Critical couplings of the well (1 + r + r²/3)e^(−r), from Birman–Schwinger traces

In the continuum in three dimensions, H = −∇² − g v(r) (ħ = 1, mass ½), with v(r) = (1 + r + r²/3)e^(−r). Bound states with ℓ = 0 appear at couplings g₁ < g₂ < …. Bound the first two from the sums Tₙ = Σⱼ gⱼ⁻ⁿ, then repeat for v multiplied by e^(−r) and for v multiplied by r.

Bounds are rounded outwards (lower ones down, upper ones up). Percentages come from the printed numbers.

At zero energy the reduced radial function obeys f″ = −g v f. Starting from f(∞) = 1, it is regular when the Jost function D(g) = f(0) vanishes. In f = Σ(−g)ⁿfₙ, with f₀ = 1, each fₙ₊₁ is v fₙ integrated twice from infinity. With D = Σ(−g)ⁿdₙ:

v f₀ = (1 + r + r²/3)e^(−r)
f₁ = (5 + 7r/3 + r²/3)e^(−r)
d₁ = 5
v f₁ = (5 + 22r/3 + 13r²/3 + 10r³/9 + r⁴/9)e^(−2r)
f₂ = (23/4 + 67r/12 + 13r²/6 + 7r³/18 + r⁴/36)e^(−2r)
d₂ = 23/4 = 5.75
v f₂ = (23/4 + 34r/3 + 29r²/3 + 53r³/12 + 41r⁴/36 + 17r⁵/108 + r⁶/108)e^(−3r)
f₃ = (226517/78732 + 56039r/13122 + 3995r²/1458 + 8425r³/8748 + 569r⁴/2916 + 7r⁵/324 + r⁶/972)e^(−3r)
d₃ = 226517/78732 ≈ 2.877064
d₄ ≈ 0.8025770, d₅ ≈ 0.1426200

Decimals are shown rounded, and later steps use unrounded values. D is the determinant Π(1 − g/gⱼ) of a positive kernel, so T₁ = d₁, T₂ = d₁T₁ − 2d₂, and so on by Newton's identities:

T₂ = 25 − 23/2 = 27/2 = 13.5
T₃ = 135/2 − 115/4 + 226517/26244 = 310868/6561 ≈ 47.38119
T₄ = 1554340/6561 − 621/8 + 1132585/78732 − 517640147/161243136 ≈ 170.4560
T₅ ≈ 615.3786

Positivity means Tₙ^(−1/n) < g₁ < Tₙ₋₁/Tₙ. By Bonferroni's inequalities, the first zero of D cut off at order n is a lower bound for odd n and an upper one for even n. A validated node count gives 0.27681063 < g₁ < 0.27681064, and brackets give each printed bound's relative error, from the middle of that interval.

n | Tₙ^(−1/n) | Tₙ₋₁/Tₙ | zero at order n
1 | 0.200 (28%) | none | 0.200 (28%)
2 | 0.2721 (1.7%) | 0.371 (34%) | 0.312 (13%)
3 | 0.27635 (0.17%) | 0.2850 (3.0%) | 0.2750 (0.65%)
4 | 0.276755 (0.020%) | 0.2780 (0.43%) | 0.276904 (0.034%)
5 | 0.2768034 (0.0026%) | 0.27700 (0.068%) | 0.2768074 (0.0012%)

Four traces also define a 2×2 Ritz problem, (T₁ − gT₂)(T₃ − gT₄) = (T₂ − gT₃)², or g² − 3.784983g + 0.9729022 = 0. Its roots G₁ ≈ 0.27737 and G₂ ≈ 3.5076 give g₁ ≤ 0.27737, 2.1 times closer than T₃/T₄, and g₂ ≤ 3.51. Taking G₂⁻⁴ ≈ 0.00661 out of T₄ raises that trace's bound from 0.2767559 to g₁ ≥ 0.2767586, which removes 4.9% of its error. Taking G₁⁻² ≈ 12.998 out of T₂ gives g₂ ≥ 1.41, which is 15% below the node count's g₂ ≈ 1.6619.

For v multiplied by e^(−r):
v f₀ = (1 + r + r²/3)e^(−2r)
f₁ = (5/8 + 5r/12 + r²/12)e^(−2r)
d₁ = 5/8 = 0.625
v f₁ = (5/8 + 25r/24 + 17r²/24 + 2r³/9 + r⁴/36)e^(−4r)
f₂ = (193/2048 + 49r/384 + 53r²/768 + 5r³/288 + r⁴/576)e^(−4r)
d₂ = 193/2048 ≈ 0.09423828
d₃ = 2017067/322486272, d₄ ≈ 0.0002325428
T₂ = 25/64 − 193/1024 = 207/1024 ≈ 0.2021484
T₃ = 1035/8192 − 965/16384 + 2017067/107495424 = 2316743/26873856 ≈ 0.08620806
T₄ ≈ 0.05388004 − 0.01905012 + 0.003909211 − 0.0009301711 ≈ 0.03780896
Then g² − 29.37507g + 61.63141 = 0, so 2.26780 ≤ g₁ ≤ 2.2742 and, from T₂, 10.6 ≤ g₂ ≤ 27.2.

For v multiplied by r:
v f₀ = (r + r² + r³/3)e^(−r)
f₁ = (16 + 11r + 3r² + r³/3)e^(−r)
d₁ = 16
v f₁ = (16r + 27r² + 58r³/3 + 7r⁴ + 4r⁵/3 + r⁶/9)e^(−2r)
f₂ = (823/16 + 153r/2 + 401r²/8 + 37r³/2 + 97r⁴/24 + r⁵/2 + r⁶/36)e^(−2r)
d₂ = 823/16 = 51.4375
v f₂ = (823r/16 + 2047r²/16 + 6901r³/48 + 753r⁴/8 + 157r⁵/4 + 257r⁶/24 + 15r⁷/8 + 7r⁸/36 + r⁹/108)e^(−3r)
f₃ = (16381051/236196 + 50716307r/314928 + 5984735r²/34992 + 11450207r³/104976 + 804809r⁴/17496 + 3233r⁵/243 + 15409r⁶/5832 + 677r⁷/1944 + r⁸/36 + r⁹/972)e^(−3r)
d₃ = 16381051/236196 ≈ 69.35363
d₄ ≈ 51.24199
T₂ = 256 − 823/8 = 1225/8 = 153.125
T₃ = 2450 − 823 + 16381051/78732 = 144478015/78732 ≈ 1835.061
T₄ ≈ 29360.974 − 7876.367 + 1109.658 − 204.968 ≈ 22389.30
Then g² − 1.267964g + 0.09708506 = 0, so 0.0817508 ≤ g₁ ≤ 0.081852 and, from T₂, 0.508 ≤ g₂ ≤ 1.187.

In these two cases node counts give g₁ ≈ 2.26839 and 0.0817582, and g₂ ≈ 12.642 and 0.58766, so g₂/g₁ goes from 6.00 to 5.57 and 7.19. Bargmann's 1/T₁ now falls short of g₁ by 29% and 24%, and T₂^(−1/2) by 2.0% and 1.2%.